A particle in a polyiamond of 38 triangles

·· ·· ·· ·· ·· ▲A ▼B ▲C ▼D ··
·· ·· ·· ·· ▲E ▼F ▲G ▼H ▲I ··
▼J ▲K ▼L ▲M ▼N ▲O ▼P ▲Q ▼R ▲S
▲T ▼U ▲V ▼W ▲X ▼Y ▲Z ▼a ▲b ··
·· ▲c ▼d ▲e ▼f ▲g ▼h ▲i ·· ··
·· ▼j ·· ▼k ▲l ·· ·· ·· ·· ··

These equilateral triangles of side 1 are joined along their common edges. Bound the lowest eigenvalue λ₁ of the continuum −∇² with hard walls. Is the uncorrected Crouzeix–Raviart level a lower bound?

Bounds are rounded outwards (lower ones down, upper ones up), and the tabulated levels μ are rounded down. Gaps and percentages come from the printed numbers.

The area is 19√3/2, so Faber–Krahn gives λ₁ ≥ 1.104. Along the three lattice directions, chord lengths ℓ are at most (6, 5, 4) in N, O, P, V and Y; (6, 4, 4) in d and e; (5, 4, 4) in Q, Z and a. Each chord costs at least π²/ℓ², |∇ψ|² is 2/3 of the three squared derivatives' sum, and no triangle, listed or not, has a smaller Σ1/ℓ² than the first, so λ₁ ≥ (2π²/3)(1/36 + 1/25 + 1/16) ≥ 0.8571.

Crouzeix–Raviart functions are linear on each triangle and match only at edge midpoints. Their lowest level μ obeys μu = 16u − 4s, where s sums u over the other edges of an edge's two triangles. By Collatz–Wielandt, the largest s/u for any positive u on the 45 inner edges bounds μ from below:

edge | u | s | s/u ≤
AB | 12 | 27 + 15 = 42 | 3.500
AF | 27 | 12 + 36 + 50 = 98 | 3.630
BC | 15 | 12 + 12 + 29 = 53 | 3.534
CD | 12 | 15 + 29 = 44 | 3.667
CH | 29 | 15 + 12 + 49 + 29 = 105 | 3.621
EF | 36 | 27 + 52 + 50 = 129 | 3.584
EN | 52 | 36 + 70 + 83 = 189 | 3.635
FG | 50 | 27 + 36 + 49 + 71 = 183 | 3.660
GH | 49 | 29 + 50 + 71 + 29 = 179 | 3.654
GP | 71 | 50 + 49 + 88 + 74 = 261 | 3.677
HI | 29 | 29 + 49 + 28 = 106 | 3.656
IR | 28 | 29 + 51 + 22 = 102 | 3.643
JK | 16 | 26 + 31 = 57 | 3.563
KL | 26 | 16 + 31 + 47 = 94 | 3.616
KU | 31 | 16 + 26 + 22 + 49 = 113 | 3.646
LM | 47 | 26 + 70 + 75 = 171 | 3.639
MN | 70 | 52 + 47 + 75 + 83 = 257 | 3.672
MW | 75 | 47 + 70 + 72 + 86 = 275 | 3.667
NO | 83 | 52 + 70 + 88 + 95 = 305 | 3.675
OP | 88 | 71 + 83 + 95 + 74 = 323 | 3.671
OY | 95 | 83 + 88 + 93 + 85 = 349 | 3.674
PQ | 74 | 71 + 88 + 51 + 62 = 272 | 3.676
QR | 51 | 28 + 74 + 62 + 22 = 186 | 3.648
Qa | 62 | 74 + 51 + 66 + 35 = 226 | 3.646
RS | 22 | 28 + 51 = 79 | 3.591
TU | 22 | 31 + 49 = 80 | 3.637
UV | 49 | 31 + 22 + 72 + 54 = 179 | 3.654
VW | 72 | 75 + 49 + 54 + 86 = 264 | 3.667
Vd | 54 | 49 + 72 + 30 + 46 = 197 | 3.649
WX | 86 | 75 + 72 + 93 + 76 = 316 | 3.675
XY | 93 | 95 + 86 + 76 + 85 = 342 | 3.678
Xf | 76 | 86 + 93 + 54 + 46 = 279 | 3.672
YZ | 85 | 95 + 93 + 66 + 58 = 312 | 3.671
Za | 66 | 62 + 85 + 58 + 35 = 240 | 3.637
Zh | 58 | 85 + 66 + 36 + 26 = 213 | 3.673
ab | 35 | 62 + 66 = 128 | 3.658
cd | 30 | 54 + 9 + 46 = 109 | 3.634
cj | 9 | 30 | 3.334
de | 46 | 54 + 30 + 54 + 30 = 168 | 3.653
ef | 54 | 76 + 46 + 30 + 46 = 198 | 3.667
ek | 30 | 46 + 54 + 9 = 109 | 3.634
fg | 46 | 76 + 54 + 36 = 166 | 3.609
gh | 36 | 58 + 46 + 26 = 130 | 3.612
hi | 26 | 58 + 36 = 94 | 3.616
kl | 9 | 30 | 3.334

So μ ≥ 16 − 4×114/31 = 40/31, from XY. Liu's bound 1/λ₁ ≤ 1/μ + (0.1893h)² allows for what such functions miss on triangles of side h. With h = 1 it gives λ₁ ≥ 1.233. From above, take a continuous piecewise linear ψ with these values on the lattice with h = 1/2, where dots lie on the wall:

                         ·   ·   ·   ·   ·
                       ·   3   3   1   ·
                     ·   5   7   5   ·
                   ·   7  11  10   6   ·
 ·   ·   ·   ·   ·   9  14  14  11   5   ·
   ·   2   4   7  12  17  18  14   8   2   ·
     ·   4   9  14  18  19  16  10   ·   ·   ·
   ·   2   6  12  16  18  16  10   4   ·
 ·   ·   ·   7  12  14  13   9   ·   ·   ·
       ·   3   6   8   8   6   3   ·
     ·   0   ·   3   ·   ·   ·   ·   ·
       ·   ·   ·   0   ·
         ·       ·   ·   ·

With Σψ² = 5469 and Σψψ′ = 14671 over neighbouring pairs, λ₁ ≤ 32(16407 − 14671)/(16407 + 14671) ≤ 1.788. On finer meshes, the same two methods give:

h | edges | μ | lower | upper | gap/upper | time
1/2 | 204 | 1.523 | 1.502 | 1.777 | 15% | 20 ms
1/4 | 864 | 1.588 | 1.582 | 1.684 | 6.1% | 30 ms
1/8 | 3552 | 1.61457 | 1.6131 | 1.6523 | 2.4% | 80 ms
1/16 | 14400 | 1.62507 | 1.6247 | 1.6404 | 0.96% | 0.9 s (also bounding λ₂ to λ₅)

Given λ₂ ≥ 2.97 from the last mesh, Lehmann–Goerisch with 3529 quartic functions narrows this to 1.632467 ≤ λ₁ ≤ 1.632546.

At h = 1, μ ≈ 1.358. With λ₁ ≈ 1.6325, and from h = 1 to 1/16, μ/λ₁ − 1 is −17%, −6.7%, −2.7%, −1.1% and −0.46%. So μ isn't seen to exceed λ₁ on these meshes, though only Liu's term guarantees a bound. That term accounts for 16% of the slack at h = 1/2 and 4.7% at 1/16.